Beyond T2 with three-electron density matrices: ClMgF with Mg–F at 3 Å, (6e, 6o)

The model geometry is linear, with these bond lengths in Å: Mg–F 1.75; Mg–Cl 2.19. From there Mg–F is set to 3 Å, the pieces moving rigidly. H is the Coulomb Hamiltonian of 6 electrons in the 6 natural orbitals of a ¹A₁ CASSCF/cc-pVDZ solution, with 16 inner orbitals (10 a₁, 3 b₁, 3 b₂) kept full. This finite model is defined by its integrals in double precision, and its lower bounds say nothing about the continuum.

Orbitals (C2v labels; main atomic weights; outer means beyond the valence shells):
1 (b₁), 2 (b₂): F 2pπ
3 (a₁): σ(Mg–F); F 2p 82%, Mg 3s 11%
4 (a₁): σ*(Mg–F); Mg 3s 37%, Mg 3p 23%, non-valence 24%
5 (b₁), 6 (b₂): outer F pπ

The determinant Φ with occupations |222000⟩ lies at −758.5360 hartree. E is H's lowest singlet eigenvalue, in millihartree (mEh) from there, and −E will be called the correlation energy. How much of the gap that the two-electron conditions leave do the four three-electron conditions close, and which of them matter?

Energy bounds are rounded outwards (lower ones down, upper ones up). The gaps and percentages that follow come from the printed numbers.

⟨H⟩ is linear in the one- and two-electron density matrices (the moments), so its minimum under conditions that every state obeys is a lower bound, here certified in interval arithmetic. The minimizing moments are called the optimum. With annihilators a, occupations n = a†a and their total N, ⟨B†B⟩ ≥ 0 for any linear combination B of monomials aa (D), a†a† (Q) or a†a (G). For aaa (T1) or a†aa (T2), the three-electron terms cancel in ⟨B†B + BB†⟩ ≥ 0. The moments are spin-invariant, and obey the sum rules ⟨X(N − 6)⟩ = ⟨XS_z⟩ = 0 for X = 1 or a†a.

Full CI (55 ¹A₁ functions) gives a state Ψ with the leading weights |222000⟩ 0.956, |220200⟩ 0.021, |121110⟩ 0.0064, |211101⟩ 0.0064, |112011⟩ 0.0042, |022020⟩ 0.0025. Ψ proves E ≤ −109.9378 and is numerically exact, so a lower bound's gap to that is its own slack. With two-electron moments alone:
conditions | E ≥ | gap | gap over −E | seconds
DQG | −112.78 | 2.8422 | 2.6% | 0.08
DQG+T1 | −111.759 | 1.8212 | 1.7% | 0.1
DQG+T1+T2 | −110.174 | 0.2362 | 0.21% | 0.4

T1 and T2 each ask only that a sum of two squares be positive. With three-electron moments as further unknowns, each square can be held positive alone: ⟨B†B⟩ ≥ 0 for B of type aaa (D3) and a†a†a† (Q3), which add up to T1, and a†aa (E3) and a†a†a (F3), which add up to T2. The sum rules, now also with X = a†a†aa, tie the 20 electron triples to the 15 pairs. The unknowns grow from 120 to 835, and the new conditions are matrices of these sizes, by spatial symmetry.
operators | a₁ | a₂ | b₁ | b₂
D3, Q3, spin 1/2 | 18 | 16 | 18 | 18
D3, Q3, spin 3/2 | 4 | 8 | 4 | 4
E3, F3, spin 1/2 | 56 | 48 | 56 | 56
E3, F3, spin 3/2 | 22 | 24 | 22 | 22

Each line below adds some of them to DQG+T1+T2. An eigenvalue is the least value of a condition's mean square over B with coefficients of norm 1, and the last column has those below −10⁻⁵ of the conditions left out, at the optimum found. That optimum is uncertified. Its three-electron moments do not enter ⟨H⟩ and need not be unique, so one violated inequality can sometimes be mended at no cost, even where the whole condition cannot.
added | E ≥ | gap over −E | share of the DQG+T1+T2 gap closed | seconds | eigenvalues
D3 and Q3 | −110.174 | 0.21% | 0% | 1.1 | E3 −0.0030, F3 −0.0032
E3 | −109.9452 | 0.0067% | 97% | 1.9 | F3 −0.00002
F3 | −109.9503 | 0.011% | 95% | 1.8 | E3 −0.00003
E3 and F3 | −109.9424 | 0.0042% | 98% | 1.9 | –
all four | −109.9424 | 0.0042% | 98% | 2.1 | –

With D3 and Q3, the optimum violates F3, for example on orbitals 1, 2 [F 2pπ], 4 [σ*(Mg–F)] and 5, 6 [outer F pπ]. Take B₁ = a†₄↑a†₆↑a₁↑, B₂ = a†₂↓a†₄↑a₅↓ and B₃ = a†₂↑a†₄↑a₅↑.
rounded mean of | Ψ | optimum
B₁†B₁ = n₁↑(1−n₄↑)(1−n₆↑) = n₁↑ − n₁↑n₄↑ − n₁↑n₆↑ + n₁↑n₄↑n₆↑ | 0.958756 | 0.958468
B₂†B₂ = (1−n₂↓)(1−n₄↑)n₅↓ | 0.000938 | 0.000963
B₃†B₃ = (1−n₂↑)(1−n₄↑)n₅↑ | 0.000953 | 0.000938
B₁†B₂ = (1−n₄↑)a†₁↑a†₂↓a₆↑a₅↓ | 0.007912 | 0.008196
B₁†B₃ = (1−n₄↑)a†₁↑a†₂↑a₆↑a₅↑ | −0.027389 | −0.028386
B₂†B₃ = −(1−n₄↑)a†₂↑a†₅↓a₅↑a₂↓ | −0.000444 | −0.000575
For B = B₁ + 12B₂ + 34B₃, the last column gives ⟨B†B⟩ = 0.958468 + 144×0.000963 + 1156×0.000938 + 24×0.008196 − 68×0.028386 − 816×0.000575 = −0.021276, against 0.160628 in Ψ. T2 lets this pass, because the optimum's ⟨BB†⟩ is about 33, which makes up for it. Imposing this 3×3 block alone gains next to nothing.

The optima can be compared with Ψ. In this selection, n with no arrow counts both spins, and S is an orbital's spin.
rounded mean of | Ψ | all four | DQG+T1+T2 | DQG
n₁, n₂ | 1.983 | 1.983 | 1.983 | 1.982
n₃ | 1.943 | 1.943 | 1.943 | 1.938
n₄ | 0.057 | 0.057 | 0.057 | 0.062
n₅, n₆ | 0.017 | 0.017 | 0.017 | 0.018
a†₄↑a†₄↓a₃↓a₃↑ | −0.144 | −0.144 | −0.144 | −0.153
a†₅↑a†₅↓a₁↓a₁↑ | −0.052 | −0.052 | −0.052 | −0.055
a†₄↑a†₄↓a₁↓a₁↑ | −0.013 | −0.013 | −0.013 | −0.008
S₃·S₄ | −0.009 | −0.009 | −0.009 | −0.008
S₁·S₅ | −0.008 | −0.008 | −0.008 | −0.008

So −109.9424 ≤ E ≤ −109.9378. The three-electron conditions divide the gap by about 0.2362/0.0046 = 51, for 5.3 times the run time.